Searching for the best lower bound from a fixed number of operators: one B=N bond of iminoborane with its B–N bond stretched to 1.45 Å

Iminoborane (BH₂N, SMILES B=N), with its B–N bond stretched from 1.24 to 1.45 Å. We keep 4 electrons in 4 atom-centred combinations of RHF/6-31G* orbitals, and freeze the other 10. They are 1 = sp(B→N), 2 = sp(N→B), 3 = p(B), 4 = p(N).

Let a_p and b_p remove an up and a down electron from orbital p, and E_pq = a_p†a_q + b_p†b_q. Then H = Σ h_pq E_pq + ½ Σ (pq|rs) (E_pq E_rs − δ_qr E_ps) is defined by these rounded integrals, with h_pq = h_qp and (pq|rs) = (qp|rs) = (rs|pq). Any others are set to zero. That can drop small repulsion integrals. With that and the rounding, this H is only a model of the active space. Energies are in millihartree.
h11 = −1586, h22 = −2444, h33 = −1315, h44 = −1991, h12 = −510, h34 = −96
(11|11) = 617, (11|22) = 515, (11|33) = 483, (11|44) = 400, (22|22) = 991, (22|33) = 365, (22|44) = 712, (33|33) = 486, (33|44) = 309, (44|44) = 693
(12|12) = 13, (13|13) = 70, (14|14) = 8, (23|23) = 2, (24|24) = 95, (34|34) = 6
(11|12) = 18, (11|34) = 4, (22|12) = −11, (22|34) = −10, (33|12) = 3, (33|34) = −5, (44|12) = −10, (44|34) = −13
(12|34) = 5, (13|14) = 14, (13|24) = 24, (14|23) = 2, (14|24) = 10

E₀ is the lowest energy of this finite-basis H for 4 electrons with total spin 0. ⟨H⟩ is linear in the moments γ_pq = ⟨E_pq⟩ and Γ(pq|rs) = ⟨E_pq E_rs⟩ − δ_qr γ_ps, the spin-free one- and two-electron reduced density matrices (RDMs). As H is real, we can take the state to be real, with γ_pq = γ_qp and Γ(pq|rs) = Γ(rs|pq) = Γ(qp|sr). Minimizing ⟨H⟩ over all values of the moments that meet a chosen set of necessary conditions is a semidefinite program, and gives a lower bound (the variational 2-RDM method, or bootstrap).

Our operators are the excitations E_pq, the triplet excitations M_pq = √6 b_p†a_q, the singlet pairs S_pq = b_q a_p + b_p a_q, the triplet pairs T_pq = √6 a_q a_p, the hole pairs S† and T†, and c_p = √2 a_p and c†. The square roots only clear fractions. Averaging a state over all directions of its spin leaves γ and Γ unchanged, so we always do so, for trial states too. Then γ and Γ determine the averages of our operators' products. Normal ordering gives
⟨E_pq†E_rs⟩ = δ_pr γ_qs + Γ(qp|rs)
⟨S_pq†S_rs⟩ = Γ(pr|qs) + Γ(ps|qr)
⟨T_pq†T_rs⟩ = Γ(pr|qs) − Γ(ps|qr)
For holes, add 2δ_pq w_rs + 2δ_rs w_pq − δ_ps w_rq − δ_rq w_ps to each Γ(pq|rs), where w = δ − γ.

The N-representability conditions that we impose are:
- Sum rules, two for the number of electrons and one for the total spin: Σ γ_pp = 4, Σ_r Γ(pq|rr) = 3γ_pq and Σ_r Γ(pr|rq) = 0.
- Box bounds: 0 ≤ γ_pp ≤ 2, 0 ≤ Γ(pp|qq) ≤ 4, and any other γ is within ±1 and Γ within ±2.
- ⟨A†A⟩ ≥ 0 for each single operator A above.
- The square O†O has ⟨O†O⟩ ≥ 0 for every real combination O of the operators in a chosen basis, so that their moment matrix ⟨A†B⟩ is positive semidefinite. It has a block for each type of operator, and the constant 1 counts as type E. Complete blocks give the P (S, T), Q (S†, T†) and G (E, M) conditions.

This H is small enough to diagonalize, so we do that first. To make a trial state, we take the main kets of the exact lowest state, and optimize and round their amplitudes. This trial state, which we don't normalize, gives an upper bound. In its kets, pq creates the singlet pair a_p†b_q† + a_q†b_p†, and pp creates a_p†b_p†.
ψ = 50|22 44⟩ + 49|22 34⟩ + 48|12 44⟩ + 39|12 34⟩ + 36|11 44⟩ + 21|11 34⟩ + 19|22 33⟩ + 11|12 33⟩ + 5|11 33⟩ + 4|13 24⟩ − 3|11 22⟩
Its energy is U ≈ −5821.670, and its correlation energy, counted from the determinant of its most occupied natural orbitals, is 46. The orbitals hold 0.73, 1.27, 0.62 and 1.38 electrons. By the gap we mean U minus the lower bound, and by a gain or loss a rise or fall of the lower bound. We also solve with complete blocks beforehand, and use that bound and E₀ to judge our progress and decide when to stop.

We start with these operators in the basis:
Complete blocks: M
The bound is then −5919.2.

We may add 8 operators, and want the smallest gap. We first choose them greedily. At each step we look for single operators or small groups that would rule out the current minimizer, and shortlist them, mainly by cheap estimates that use ψ. We try each candidate by solving again, and keep the one that raises the bound most per operator. Those that we show or work through are picked afterwards: the winner, and a sample that favours large gains and violations. Choices are made before rounding, and ties or very near ties are broken arbitrarily. Gains, losses and computed bounds follow from the rounded gaps, so a very small gain or loss shows as zero. Moments, matrix entries, weights and other diagnostics are each rounded from unrounded values, so they can disagree in the last digits, or show as zero when small. Numbers are computed in floating point unless they are called proved. Proved bounds are rounded outwards, and the windows between them come from the printed numbers, as do percentages. By the minimizer we mean the optimal moments, taken near their analytic centre if they aren't unique.

The dual solution is a certificate: it writes ⟨H⟩ as the bound plus nonnegative terms, such as weighted squares. A term's slack is its value in ψ, so the slacks add up to the gap and show where the bound, or ψ, falls short. In a tight certificate, an operator's square can therefore have a large weight only if the operator nearly annihilates ψ. A certificate's split into squares isn't unique, so squares that we quote in different places can come from different splits. If a square averages to −v at the minimizer, forcing it up to zero should raise the bound by about kv²/2, where k is its stiffness. A new operator often gains more than that, since it allows other squares too. One extra solve gives the stiffness of every square: 1/k = gᵀ(∇²Φ)⁻¹g, where g is the gradient of that average with respect to the independent moments, and Φ = −μ Σ log det is the interior-point solver's barrier, summed over the blocks and scalar inequalities, at the central path's point with μ = gap/200.

Step 1. The gap is 97.5. We try 22 candidates, and show 9.
Terms with most slack, taking at most one from each block: the square of M41 + 0.8 M23 − 0.53 M14 − 0.42 M24 + … with weight 50 has 37; the square of E23 with weight 36 has 9.
The off-diagonal moments that lower the minimizer's energy most, relative to ψ, are Γ(13|42) = −0.73 (−0.42 in ψ; coefficient 48 in ⟨H⟩, counting every term with this moment), Γ(24|24) = −0.14 (−0.01 in ψ; coefficient 95 in ⟨H⟩), Γ(13|13) = −0.14 (−0.01 in ψ; coefficient 70 in ⟨H⟩) and Γ(12|34) = 0.40 (0.71 in ψ; coefficient 10 in ⟨H⟩).
add | lowest eigenvector of the enlarged matrix | eigenvalue −v | eigenvector's square in ψ | k | kv²/2 | gain
E11, E21, E44 | 0.6 E44 − 0.6 E11 − 0.4 E21 | −0.29 | 0.11 | 1700 | 71 | 49.0
E21, E22, E33 | 0.7 E22 − 0.6 E33 − 0.4 E21 | −0.30 | 0.093 | 1800 | 81 | 65.1
E23, E41 | 0.7 E23 − 0.7 E41 | −0.23 | 0.23 | 370 | 10 | 9.4
S14†, S23† | 0.7 S14† − 0.7 S23† | −0.047 | 0.035 | 2600 | 2.9 | 2.4
T13, T24 | 0.9 T13 − 0.3 T24 | −0.19 | 0.16 | 1000 | 18 | 10.6
T14, T24 | 0.8 T24 − 0.6 T14 | −0.17 | 0.22 | 1100 | 16 | 10.4
T13†, T23† | 0.8 T13† + 0.6 T23† | −0.17 | 0.22 | 1100 | 16 | 10.4
T13†, T24† | 0.9 T24† − 0.3 T13† | −0.19 | 0.16 | 1000 | 18 | 10.6
T23†, T24† | T24† + 0.3 T23† | −0.18 | 0.22 | 910 | 15 | 9.5
We keep E21, E22 and E33. The operator E22 − 1.3 E21 takes an electron from the antibonding combination of sp(N→B) and sp(B→N), φ2 − 1.3φ1 (where φ_p is orbital p), which holds only 0.017 electrons. So its square averages to only 0.060 in ψ, against 2.0 for E22 alone. The new certificate has E22 in the square of E22 − 0.91 E21 − 0.58 E33, with weight 202, and its cross terms with E22 supply −369 of the coefficient −1020 of γ12 in ⟨H⟩.

Step 2. The gap is 32.4. We try 22 candidates, and show 10.
Off the diagonal, the energy is lowered most by Γ(24|24) = −0.11 (−0.01 in ψ; coefficient 95 in ⟨H⟩), Γ(13|13) = −0.11 (−0.01 in ψ; coefficient 70 in ⟨H⟩) and Γ(13|31) = −0.28 (−0.24 in ψ; coefficient 70 in ⟨H⟩).
The minimizer has Γ(13|42) = −0.462 (−0.42 in ψ; coefficient 48 in ⟨H⟩), Γ(13|31) = −0.28 (−0.24 in ψ; coefficient 70 in ⟨H⟩), γ44 = 1.34 (1.38 in ψ), γ33 = 0.64 and Γ(24|42) = −0.88. For O = E13 + 0.9 E24,
⟨O†O⟩ = [γ33 + Γ(13|31)] + 0.81[γ44 + Γ(24|42)] + 1.8Γ(13|42) = 0.360 + 0.373 − 0.832 = −0.099, against 0.018 in ψ.
Adding E13 and E24 would give the enlarged matrix the lowest eigenvalue −0.054, whose eigenvector's square has stiffness 1600, which suggests a gain of 2.3. They gain 2.1, though neither helps alone.
Other candidates:
add | eigenvector | −v | in ψ | k | kv²/2 | gain
1 | 0.7 E22 − 0.6 E21 − 0.3 E33 − 0.1 | −0.0035 | 0.026 | 130000 | 0.8 | 1.1
E11 | 0.7 E22 − 0.6 E21 − 0.3 E33 − 0.1 E11 | −0.0090 | 0.034 | 30000 | 1.2 | 2.5
E34 | 0.6 E22 − 0.6 E33 − 0.5 E21 + 0.2 E34 | −0.012 | 0.023 | 21000 | 1.5 | 2.9
E43 | 0.7 E22 − 0.5 E21 − 0.5 E33 − 0.1 E43 | −0.0066 | 0.030 | 13000 | 0.3 | 0.8
S11, S12, S33 | 0.7 S11 + 0.6 S33 − 0.3 S12 | −0.12 | 0.053 | 670 | 4.8 | 3.8
S13, S23 | 0.9 S13 − 0.4 S23 | −0.025 | 0.0095 | 3300 | 1.0 | 1.2
S13, S24 | 0.9 S13 − 0.4 S24 | −0.022 | 0.022 | 4100 | 1.0 | 0.9
T12, T34 | 0.8 T34 + 0.6 T12 | −0.10 | 0.002 | 500 | 2.5 | 2.5
T12†, T34† | 0.8 T12† + 0.6 T34† | −0.10 | 0.002 | 500 | 2.5 | 2.5
We keep E34, which moves an electron from p(N) to p(B). The operator E34 − 1.5 E33 takes an electron from the antibonding combination of p(N) and p(B), φ4 − 1.5φ3, which holds only 0.07 electrons. So its square averages to only 0.36 in ψ, against 1.9 for E34 alone. The new certificate has E34 in the square of E22 − 0.92 E21 − 0.74 E33 + 0.12 E34, with weight 186, and its cross terms with E34 supply −33 of the coefficient −192 of γ34 in ⟨H⟩.

Step 3. The gap is 29.52. We try 22 candidates, and show 8.
Slack in each block or other part of the certificate, leaving out any that rounds to zero: E 8.6, M 20.9.
Terms with most slack: the square of E22 − 0.92 E21 − 0.74 E33 + 0.12 E34 with weight 186 has 9; the square of M41 + 0.97 M23 + 0.76 M13 − 0.5 M14 + … with weight 29 has 7.
The minimizer has Γ(14|23) = 0.12 (0.01 in ψ; coefficient 4 in ⟨H⟩), Γ(11|22) = 0.61, Γ(12|21) = 0.54, Γ(13|24) = 0.01, Γ(33|44) = 0.59 and Γ(34|43) = 0.57. For O = T34 + 0.8 T12,
⟨O†O⟩ = [Γ(33|44) − Γ(34|43)] + 0.64[Γ(11|22) − Γ(12|21)] + 1.6[Γ(13|24) − Γ(14|23)] = 0.020 + 0.045 − 0.176 = −0.111, against 0.004 in ψ.
Adding T12 and T34 would give eigenvalue −0.081 and stiffness 420, so we expect 1.4. They gain 1.35.
Other candidates:
add | eigenvector | −v | in ψ | k | kv²/2 | gain
1 | 0.7 E22 − 0.6 E21 − 0.4 E33 − 0.1 + … | −0.0028 | 0.019 | 170000 | 0.67 | 0.91
E11 | 0.7 E22 − 0.6 E21 − 0.4 E33 − 0.1 E11 + … | −0.010 | 0.027 | 22000 | 1.1 | 2.50
E31, E42 | 0.7 E42 + 0.7 E31 | −0.029 | 0.010 | 900 | 0.38 | 0.35
S11, S12, S33 | 0.7 S11 + 0.6 S33 − 0.3 S12 | −0.12 | 0.053 | 610 | 4.4 | 3.35
S12†, S22†, S44† | 0.7 S22† + 0.6 S44† + 0.3 S12† | −0.084 | 0.061 | 590 | 2.1 | 2.63
S14†, S24† | 0.9 S24† + 0.4 S14† | −0.020 | 0.012 | 2900 | 0.58 | 0.63
T12†, T34† | 0.8 T12† + 0.6 T34† | −0.081 | 0.0023 | 420 | 1.4 | 1.35
We keep E11, which counts the electrons in sp(B→N).

Step 4. The gap is 27.02. We try 22 candidates, and show 8.
The minimizer has Γ(13|31) = −0.314 (−0.24 in ψ; coefficient 70 in ⟨H⟩), Γ(11|33) = 0.394, Γ(12|33) = 0.564, Γ(13|32) = −0.312, Γ(22|33) = 0.90 and Γ(23|32) = −0.34. For O = S13 − 0.4 S23,
⟨O†O⟩ = [Γ(11|33) + Γ(13|31)] + 0.16[Γ(22|33) + Γ(23|32)] − 0.8[Γ(12|33) + Γ(13|32)] = 0.080 + 0.090 − 0.202 = −0.032, against 0.015 in ψ.
Adding S13 and S23 would give eigenvalue −0.028 and stiffness 4200, so we expect 1.6. They gain 1.61.
Other candidates:
add | eigenvector | −v | in ψ | k | kv²/2 | gain
E12 | 0.6 E22 − 0.5 E21 − 0.5 E11 + 0.3 E12 + … | −0.026 | 0.011 | 5900 | 2.0 | 5.77
E44 | 0.7 E21 + 0.5 E11 − 0.4 E44 − 0.3 E22 + … | −0.019 | 0.024 | 3300 | 0.60 | 1.05
S11, S12, S33 | 0.7 S11 + 0.6 S33 − 0.4 S12 | −0.10 | 0.048 | 790 | 4.0 | 2.97
S13, S24 | 0.9 S13 − 0.3 S24 | −0.013 | 0.023 | 3800 | 0.32 | 0.32
T12, T34 | 0.8 T34 + 0.6 T12 | −0.081 | 0.0023 | 660 | 2.2 | 2.08
T12†, T34† | 0.8 T12† + 0.6 T34† | −0.081 | 0.0023 | 660 | 2.2 | 2.08
T14†, T23† | 0.7 T14† − 0.7 T23† | −0.041 | 0.043 | 360 | 0.30 | 0.30
We keep E12, which moves an electron from sp(N→B) to sp(B→N). The operator E12 − 1.3 E11 takes an electron from the antibonding combination of sp(N→B) and sp(B→N), φ2 − 1.3φ1, which holds only 0.017 electrons. So its square averages to only 0.066 in ψ, against 1.8 for E12 alone. The new certificate has E12 in the square of E22 − 0.95 E21 − 0.55 E33 − 0.52 E11 + 0.35 E12 + 0.03 E34, with weight 193, and its cross terms with E12 supply 4.4 of the coefficient 10 of Γ(12|43) in ⟨H⟩.

Step 5. The gap is 21.25. We try 17 candidates, and show 10.
Slack by part: single operators 1.0, E 3.3, M 17.0.
(a) The minimizer has Γ(14|23) = 0.14 (0.01 in ψ; coefficient 4 in ⟨H⟩), Γ(11|22) = 0.55, Γ(12|21) = 0.55, Γ(13|24) = 0.02, Γ(33|44) = 0.58 and Γ(34|43) = 0.58. For O = T12 + T34,
⟨O†O⟩ = [Γ(11|22) − Γ(12|21)] + [Γ(33|44) − Γ(34|43)] + 2[Γ(13|24) − Γ(14|23)] = 0.00 + 0.00 − 0.24 = −0.24, against 0.005 in ψ.
Adding T12 and T34 would give eigenvalue −0.11 and stiffness 1300, so we expect 7.9. They gain 5.13.
(b) The minimizer has Γ(13|31) = −0.33 (−0.24 in ψ; coefficient 70 in ⟨H⟩), Γ(24|42) = −0.94 (−0.89 in ψ; coefficient 95 in ⟨H⟩), γ11 = 0.74, γ22 = 1.26 and Γ(13|42) = −0.425. For O = E42 + 0.9 E31,
⟨O†O⟩ = [γ22 + Γ(24|42)] + 0.81[γ11 + Γ(13|31)] + 1.8Γ(13|42) = 0.320 + 0.332 − 0.765 = −0.113, against 0.019 in ψ.
Adding E31 and E42 would give eigenvalue −0.065 and stiffness 2000, so we expect 4.2. They gain 3.73, though neither helps alone.
(c) The minimizer has Γ(14|23) = 0.14 (0.01 in ψ; coefficient 4 in ⟨H⟩) and γ33 = 0.645 (0.616 in ψ). For A = T12† and B = T34†,
⟨A†A⟩ = 6 − 3γ11 − 3γ22 + Γ(11|22) − Γ(12|21) = 0
⟨A†B⟩ = Γ(13|24) − Γ(14|23) = −0.11, ⟨B†B⟩ = 6 − 3γ33 − 3γ44 + Γ(33|44) − Γ(34|43) = 0
So O = A + B has ⟨O†O⟩ = −0.22, against 0.005 in ψ.
Adding T12† and T34† would give eigenvalue −0.11 and stiffness 1300, so we expect 7.9. They gain 5.13.
Gains from other candidates: E13 and E24 → 3.72; S13 and S23 → 1.17; S13 and S24 → 0.96; S14 and S24 → 0.16; S14† and S24† → 1.34; S23† and S24† → 0.27; T14 and T23 → 0.98.
We keep T12 and T34.

With 8 operators added, the bound is −5837.79 and the gap is 16.12.

Later choices can make earlier ones redundant, so we next try swaps. We take out each of the added operators in turn, try up to 20 likely others in its place, and list the best of them. For up to seven rounds we make the best swap, unless it gains very little. After the first round, a table may show only the best swap and a random sample of the others.

Swap 1. The gap is 16.12.
Terms with most slack: the square of M34 + 0.69 M43 − 0.52 M33 + 0.39 M44 + … with weight 26 has 3.3; the square of E22 − 0.95 E21 − 0.66 E11 − 0.54 E33 + … with weight 173 has 2.1.
Off the diagonal, the energy is lowered most by Γ(24|24) = −0.07 (−0.01 in ψ; coefficient 95 in ⟨H⟩), Γ(13|31) = −0.31 (−0.24 in ψ; coefficient 70 in ⟨H⟩), Γ(13|13) = −0.07 (−0.01 in ψ; coefficient 70 in ⟨H⟩) and Γ(24|42) = −0.94 (−0.89 in ψ; coefficient 95 in ⟨H⟩).
take out | gap without it | put in | gap then
E11 | 28.15 | 1 | 20.39
E12 | 24.94 | 1 | 23.24
E21 | 52.8 | E43 | 25.42
E22 | 92.3 | 1 | 16.91
E33 | 57.1 | E44 | 17.06
E34 | 16.51 | E43 | 12.30
T12 | 21.25 | E43 | 20.05
T34 | 21.25 | E43 | 20.05
Without E34, the minimizer has Γ(22|33) = 0.89 (0.84 in ψ) and Γ(22|34) = 1.127 (1.099 in ψ; coefficient −20 in ⟨H⟩). For A = E33, B = E22, C = E43 and D = E12,
⟨A†A⟩ = γ33 + Γ(33|33) = 0.705
⟨A†B⟩ = Γ(22|33) = 0.891, ⟨B†B⟩ = γ22 + Γ(22|22) = 1.991
⟨A†C⟩ = Γ(33|34) = 0.182, ⟨B†C⟩ = Γ(22|34) = 1.127, ⟨C†C⟩ = γ33 + Γ(34|43) = 1.222
⟨A†D⟩ = Γ(12|33) = 0.565, ⟨B†D⟩ = Γ(12|22) = 0.615, ⟨C†D⟩ = Γ(12|34) = 0.730, ⟨D†D⟩ = γ22 + Γ(12|21) = 1.81
So O = A − 0.7B + 0.7C − 0.4D has ⟨O†O⟩ = −0.044, against 0.023 in ψ.
We swap E34 for E43.

Swap 2. The gap is 12.30.
take out | gap without it | put in | gap then
E11 | 24.24 | 1 | 18.66
E12 | 26.03 | 1 | 20.70
E21 | 26.60 | E34 | 25.42
E22 | 91.4 | 1 | 13.39
E33 | 78.9 | E44 | 13.36
E43 | 16.51 | E34 | 16.12
T12 | 20.61 | E34 | 20.05
T34 | 20.61 | E34 | 20.05
These swaps would gain very little, if anything, so we stop.

A greedy search favours the blocks that it has already opened. So for each block that lacks more than 4 operators at the start, we also try filling it first, and using the others only once it stops gaining. In both stages we undo any last steps that gain little per operator. These are the operators picked, with the gap after each:
Block E first: E21, E22 and E33 → 32.4; E34 → 29.52; E11 → 27.02; E12 → 21.25; E31 and E42 → 17.52.
Block S first: S14 and S23 → 95.1; S24 → 90.7; E21, E22 and E33 → 32.4; E34 → 29.50; E11 → 26.70.
Block S† first: S14† and S23† → 95.1; S13† → 91.3; E21, E22 and E33 → 32.2; E34 → 29.07; E11 → 26.16.
Block T first: T13 and T24 → 86.9; T12 and T34 → 82.5; T14 → 77.8; E21, E22 and E33 → 29.93.
Block T† first: T13† and T24† → 86.9; T12† and T34† → 82.5; T23† → 77.8; E21, E22 and E33 → 29.93.
We also try a beam search, with a tighter shortlist. It extends each basis by only its most promising candidates, and keeps the best four such bases of each size, counting those with equal gaps as one. It picks these, with the gap after each: E21, E22 and E33 → 32.4; E11 → 29.94; E12 → 21.43; E43 → 20.61; T12† and T34† → 12.30.

We can also work downwards, by completing blocks and then repeatedly dropping the new operators that the certificate needs least, until few enough are left:
blocks completed | new operators | gap with them all | left after pruning | gap
E | 17 | 3.43 | 1, E12, E21, E22, E24, E31, E42, E44 | 17.78
all | 57 | 1.294 | 1, E12, E13, E21, E22, E24, E42, E44 | 17.89
We also try completing block S or block S†, but even that doesn't beat the greedy choice, so we don't prune them.

The best choice that we kept is E11, E12, E21, E22, E33, E43, T12 and T34, with a gap of 12.30 against the greedy 16.12. It has 7 operators in common with the greedy choice.

Completing every block, which gives all of P, Q and G, would leave a gap of 1.294. Adding the T1 and T2 conditions as well, ⟨O†O + OO†⟩ ≥ 0 for every cubic O, would leave 0.281.

The sum-of-squares certificate for the conditions that we chose, rounded to rational numbers and verified in exact arithmetic, proves E₀ ≥ −5833.98. These are some of its main squares:
weight | operator | slack
200 | E22 − 0.89 E21 − 0.6 E11 − 0.5 E33 + … | 1.4
104 | M43 + 0.45 M33 + 0.25 M22 − 0.15 M21 + … | 1.3
81 | M22 − 0.84 M21 + 0.42 M12 + 0.21 M33 + … | 2.0
63 | M41 − 0.55 M42 + 0.41 M23 + 0.27 M13 + … | 1.2
36 | M24 − 0.89 M31 + 0.65 M14 + 0.51 M32 + … | 1.6
29 | M34 − 0.72 M33 + 0.42 M44 − 0.28 M21 + … | 3.0
The operator E21 − 0.8 E22 takes an electron from the antibonding combination of sp(B→N) and sp(N→B), φ1 − 0.8φ2, which holds only 0.019 electrons. So its square averages to only 0.037 in ψ, against 1.2 for E21 alone.

With the trial state, we have proved −5833.98 ≤ E₀ ≤ −5821.66, a window of 12.32, or 27% of ψ's correlation energy. Our earlier diagonalization gave E₀ ≈ −5821.95, so the lower bound is off by 12.03 and the upper by 0.29.